How low can the lattice energy of rigid-ion TiNBr be, over all crystal structures?

Ions are modelled as classical hard spheres with central point charges: Ti⁴⁺ of radius 0.6 Å, N³⁻ of radius 1.45 Å and Br⁻ of radius 1.95 Å. Two ions that don't overlap have the energy Z_i Z_j/r, with r in Å, so the unit is e²/(4πε₀ Å), about 14.4 eV. The radii only define a model, which needn't reproduce a real compound. Bound E₀, the infimum of the Ewald energy per formula unit over all periodic arrangements with the composition TiNBr, at any density and with any cell.

Bounds are rounded outwards (lower ones down, upper ones up). Gaps come from the printed bounds.

Onsager spreads each charge over its ion's surface. By Newton's theorem no pair energy changes, and the total with the self-energies Z²/(2R) is a nonnegative field energy. So E₀ ≥ −(16/0.6 + 9/1.45 + 1/1.95)/2 ≈ −(26.6667 + 6.2069 + 0.5128)/2 ≥ −16.70. Shells of like sign may overlap, since that only lowers their repulsion. So the cations' shells can grow by δ if the anions' shrink by δ. The best δ solves 16/(0.6 + δ)² = 9/(1.45 − δ)² + 1/(1.95 − δ)², and δ = 0.56 gives E₀ ≥ −(16/1.16 + 9/0.89 + 1/1.39)/2 ≈ −(13.7931 + 10.1124 + 0.7194)/2 ≥ −12.32.

The contact distances are Ti–Ti 1.2, Ti–N 2.05, Ti–Br 2.55, N–N 2.9, N–Br 3.4, Br–Br 3.9, and the radius ratios are 0.41 and 0.31. Each structure type (or its antitype) below has its free parameters tuned within a range and is shrunk until ions touch. Only the nearest shells are listed.
type | N around Ti | Br around Ti | touching, to 0.5% | volume (Å³) | E, at most
PbFCl (c/a = 1.96) | 4 at 2.20, 8 at 4.66 | 4 at 3.48, 1 at 3.52 | N–N, N–Br, Br–Br | 67.7 | −9.17
half-Heusler | 4 at 2.94, 12 at 5.64 | 4 at 2.94, 12 at 5.64 | N–Br | 78.6 | −7.35
The first is P4/nmm (origin choice 1) with a = 4.104 and c/a = 1.959, Ti at (0, 1/2, 0.1), N at (0, 0, 0), Br at (0, 1/2, 0.662).
The PbFCl type lies 3.15 above the better smearing bound. No shells overlap in it, so all of that is field energy.

More generally, replace each pair energy by a smooth h_ij(r) that is no larger beyond contact. If the matrix of Fourier transforms ĥ_ij(k) is positive semidefinite, the sum of h over all pairs and self-pairs is a sum of squares over k, so E₀ ≥ −[h_TiTi(0) + h_NN(0) + h_BrBr(0)]/2. A semidefinite program takes h_ij as a Gaussian-smoothed pair energy plus a polynomial in r² times a Gaussian, and interval arithmetic verifies it. Its dual is the relaxed optimum, a set of neighbour shells (uncertified, and counted only above 0.02 neighbours) that no crystal need have. Gaps are relative to the best lattice energy found.
method | N touching Ti | Br touching Ti | h_TiTi(0), h_NN(0), h_BrBr(0) | lower bound | gap | seconds (per Gaussian width)
ionic radii | – | – | 26.667, 6.207, 0.513 | −16.70 | 82% | –
shifted radii | – | – | 13.793, 10.112, 0.719 | −12.32 | 34% | –
degree 3 | 5.14 | 2.44 | 10.477, 10.239, 0.823 | −10.77 | 17% | 1.0
degree 7 | 4.65 | 1.32 | 10.283, 9.889, 0.717 | −10.45 | 14% | 2.0
degree 15 | 4.59 | 1.23 | 10.257, 9.867, 0.706 | −10.42 | 14% | 4.8
degree 23 | 4.59 | 1.22 | 10.256, 9.866, 0.706 | −10.42 | 14% | 7.5
So −10.42 ≤ E₀ ≤ −9.17.

nearest shells | relaxed optimum | PbFCl type
Ti around Ti | 12.3 at 3.46, 1.57 at 4.22 | 4 at 3.32, 4 at 4.10
N around Ti | 4.59 at 2.05, 11.1 at 3.78 | 4 at 2.20, 8 at 4.66
Br around Ti | 1.22 at 2.55, 2.41 at 4.31 | 4 at 3.48, 1 at 3.52
N around N | 11.8 at 2.90, 9.61 at 4.34 | 4 at 2.90, 4 at 4.10
Br around N | 2.93 at 3.40, 2.04 at 4.88 | 4 at 3.41, 8 at 5.33
Br around Br | 7.8 at 7.86 | 4 at 3.90, 4 at 4.10
Without the hard cores between like charges, the bound falls to −11.01, and the optimum has N–N pairs at 2.35 and N–Br pairs at 2.96.